BH⁵⁺ at a bond length of 0.5, 3sσ state: a lower bound for an excited state, by cutting at its nodes

An electron moves around two fixed nuclei on the z axis: A, of charge 5, at z = −0.25, and B, of charge 1, at z = 0.25. The boron nucleus is A, not B. The electron's distances are a from A and b from B. In atomic units, without the constant Coulomb energy between A and B,
  H = −∇²/2 + V, with V = −5/a − 1/b.
Use the prolate spheroidal coordinates λ = 2(a + b) and μ = 2(a − b), and let p = λ² − μ², so that λ ≥ 1, −1 ≤ μ ≤ 1 and V = 16μ/p − 24λ/p. The eigenfunctions with angular momentum 0 about the axis can be taken to be a function of λ times a function of μ. E is the energy of the one with two nodes in λ and no nodes in μ, named here by its united-atom limit. Numerically, E ≈ −1.84109 (computed). The task is to prove E ≥ −1.843 without a basis set.

On functions of λ and μ, 0.125p(H + 1.843) acts as the sum of
  L = −(λ² − 1)∂²/∂λ² − 2λ∂/∂λ + 0.230375λ² − 3λ and
  M = −(1 − μ²)∂²/∂μ² + 2μ∂/∂μ + 2μ − 0.230375μ².
Let F be L's eigenvalue with two nodes, and G be M's with no nodes. If −1.843 is replaced by a higher energy, F + G falls, because p > 0, and it vanishes at E. So the claim is that F + G ≥ 0. Numerically F ≈ 0.66252 and G ≈ −0.65573, so the two lower bounds can afford to lose 0.00679 between them.

To bound an eigenvalue with n nodes, cut the range at any n points. Vanishing there is n conditions, so by the min–max principle the eigenvalue is at least the lowest of the pieces' own lowest eigenvalues, for functions that vanish at the cuts. Nothing is lost if the cuts are at the true nodes. By Barta's inequality, a piece's lowest eigenvalue is at least the infimum of w = Lφ/φ, or Mφ/φ, for any smooth φ that is positive inside it. Take φ to be exp(−S) times a factor that vanishes at the cuts, with separate coefficients in S on each piece. Each round works on one variable, and first tries moving its cuts, if any are free to move. If there are none, or that wins back too little of the loss, it adds a term instead. The terms to try are drawn at random from a short list, with some constants sized from the computed mean of λ on its outermost piece. They are judged by the total over the pieces, since moving the cuts can share out a gain. Optimized values are only computed. The losses come from the printed numbers, as does the final percentage, which is rounded up.

A hydrogen-like 3s orbital with this energy has its radial nodes at r ≈ 0.330 and 1.23. At that distance from the axis in the midplane, λ = √(1 + 16r²), so first cut at λ = 1.7 and 5. With only λ in S, some piece has no bound (computed), so include ln(λ) too.
On 1 ≤ λ ≤ 1.7, with φ = (1.7 − λ) exp(−αλ − β ln(λ)),
  w = −β(λ² − 1)/λ² + 2β + (2α − 3)λ + 0.230375λ² − 2β(λ² − 1)/(λ(1.7 − λ)) − 2α(λ² − 1)/(1.7 − λ) + 2λ/(1.7 − λ) − (β/λ + α)²(λ² − 1).
The best choice is α ≈ 0.915 and β ≈ −0.071, for which inf w ≈ 1.78.
On 1.7 ≤ λ ≤ 5, with φ = (5 − λ)(λ − 1.7) exp(−αλ − β ln(λ)),
  w = −β(λ² − 1)/λ² + 2β + (2α − 3)λ + 0.230375λ² + 2β(6.7 − 2λ)(λ² − 1)/(λ(5 − λ)(λ − 1.7)) − (2 + 13.4λ − 6λ²)/((5 − λ)(λ − 1.7)) + 2α(6.7 − 2λ)(λ² − 1)/((5 − λ)(λ − 1.7)) − (β/λ + α)²(λ² − 1).
The best choice is α ≈ 0.428 and β ≈ 0.287, for which inf w ≈ 0.53.
On λ ≥ 5, with φ = (λ − 5) exp(−αλ − β ln(λ)),
  w = −β(λ² − 1)/λ² + 2β + (2α − 3)λ + 0.230375λ² + 2β(λ² − 1)/(λ(λ − 5)) + 2α(λ² − 1)/(λ − 5) − 2λ/(λ − 5) − (β/λ + α)²(λ² − 1).
The best choice is α ≈ 0.479 and β ≈ −1.21, for which inf w ≈ −1.16.

μ needs no cut.
On −1 ≤ μ ≤ 1, with φ = exp(−αμ),
  w = −α²(1 − μ²) + (2 − 2α)μ − 0.230375μ².
The best choice is α ≈ 0.787, for which inf w ≈ −0.736.

Round 1. The bounds lose 1.8 on F and 0.080 on G, so work on F. The lowest piece is λ ≥ 5. A piece's level rises as it shrinks, so adjust the cuts numerically, towards equal bounds. Rounded, the new cuts are at λ = 1.946 and 5.642, and inf w on the pieces is 0.572, 0.566 and 0.570.

Round 2. The bounds lose 0.097 on F and 0.080 on G, so work on F. An attempt to move the cuts gains little. The piece whose bound is furthest below its own computed level is λ ≥ 5.642, where the best S is about 0.47997λ − 1.37 ln(λ), for which w is 11.700, 1.255, 0.587, 1.717 and 4.628 at λ = 5.9, 7.2, 9.8, 16.4 and 29.3. Try another term in S:
  term | inf w on each piece
  ln(1 + λ) | 0.581, 0.574, 0.901
  ln(10 + λ) | 0.582, 0.573, 0.883
  1/(10 + λ) | 0.582, 0.573, 0.676
  1/λ | 0.581, 0.575, 0.906
Keep 1/λ, which has the highest total, so that S = αλ + β ln(λ) + γ/λ.

Round 3. The bounds lose 0.088 on F and 0.080 on G, so work on F. The lowest piece is 1.946 ≤ λ ≤ 5.642. A piece's level rises as it shrinks, so adjust the cuts numerically, towards equal bounds. Rounded, the new cuts are at λ = 1.9256 and 5.5645, and inf w on the pieces is 0.6585, 0.6586 and 0.6585.

Round 4. The bounds lose 0.0040 on F and 0.080 on G, so work on G. The best S is about 0.79μ, for which w is −0.683, −0.736, −0.624, −0.393 and −0.036 at μ = −0.9, −0.5, 0, 0.4 and 0.8. Try another term in S:
  term | inf w
  ln(1 + μ²) | −0.691
  μ⁴ | −0.716
  μ⁶ | −0.727
Keep ln(1 + μ²), so that S = αμ + β ln(1 + μ²).

Round 5. The bounds lose 0.0040 on F and 0.035 on G, so work on G. The best S is about 0.9μ + 0.09 ln(1 + μ²), for which w is −0.651, −0.679, −0.630, −0.690 and −0.471 at μ = −0.9, −0.5, 0, 0.4 and 0.8. Try another term in S:
  term | inf w
  1/(2 − μ) | −0.6785
  μ⁶ | −0.6775
  1/(2 + μ) | −0.6708
Keep 1/(2 + μ), so that S = αμ + β ln(1 + μ²) + γ/(2 + μ).

Round 6. The bounds lose 0.0040 on F and 0.015 on G, so work on G. The best S is about 0.90876μ + 0.062 ln(1 + μ²) + 0.067/(2 + μ), for which w is −0.660, −0.670, −0.655, −0.658 and −0.409 at μ = −0.9, −0.5, 0, 0.4 and 0.8. Try another term in S:
  term | inf w
  μ² | −0.66439
  ln(2 − μ) | −0.65828
  μ³ | −0.67043
  μ⁶ | −0.66732
  1/(2 − μ) | −0.66235
Keep ln(2 − μ), so that S = αμ + β ln(1 + μ²) + γ/(2 + μ) + δ ln(2 − μ).

Round 7. The bounds lose 0.0040 on F and 0.0026 on G, so work on F. An attempt to move the cuts gains little. The piece whose bound is furthest below its own computed level is λ ≥ 5.5645, where the best S is about 0.4710697λ − 0.894 ln(λ) + 3.7/λ, for which w is 1.5652, 0.6626, 0.6653, 0.7290 and 2.4216 at λ = 5.8, 7.1, 9.7, 16.3 and 29.2. Try another term in S:
  term | inf w on each piece
  λ² | 0.6604, 0.6588, 0.6585
  λ³ | 0.6606, 0.6588, 0.6585
  1/(10 + λ) | 0.6604, 0.6589, 0.6626
  1/(1 + λ) | 0.6605, 0.6589, 0.6663
  ln(1 + λ) | 0.6602, 0.6589, 0.6668
On the unbounded piece, λ² or λ³ would send w to −∞, so neither is ever used there, and the last entry in such a row is just the old bound.
Keep ln(1 + λ), which has the highest total, so that S = αλ + β ln(λ) + γ/λ + δ ln(1 + λ).

Round 8. The bounds lose 0.0036 on F and 0.0026 on G, so work on F. The lowest piece is 1.9256 ≤ λ ≤ 5.5645. A piece's level rises as it shrinks, so adjust the cuts numerically, towards equal bounds. Rounded, the new cuts are at λ = 1.92527 and 5.56283, and inf w on the pieces is 0.66148, 0.66150 and 0.66150.

The bounds are now about 0.66148 and −0.65828, whose sum is safely positive. So it is enough to prove F ≥ 0.66 and G ≥ −0.66. On each piece, try subsets of the terms, and keep the fewest that leave room for rounding. Round their coefficients one at a time, optimizing the rest again. With these rounded coefficients, each piece's inequality is one for a polynomial on an interval, and is proved by Bernstein subdivision:
  1 ≤ λ ≤ 1.92527: φ = (1.92527 − λ) exp(−S) with S = 1.1218λ + 1.363 ln(λ) + 0.35/λ − 3 ln(1 + λ) gives w ≥ 0.66
  1.92527 ≤ λ ≤ 5.56283: φ = (5.56283 − λ)(λ − 1.92527) exp(−S) with S = 0.48018λ − 0.128 ln(1 + λ) gives w ≥ 0.66
  λ ≥ 5.56283: φ = (λ − 5.56283) exp(−S) with S = 0.4799λ + 8.849 ln(λ) + 11.1/λ − 10 ln(1 + λ) gives w ≥ 0.66
  −1 ≤ μ ≤ 1: φ = exp(−S) with S = 0.631μ + 0.015 ln(1 + μ²) + 0.02/(2 + μ) − 0.57 ln(2 − μ) gives w ≥ −0.66
Hence F + G ≥ 0, and E ≥ −1.843, which is within 0.11% of the computed E.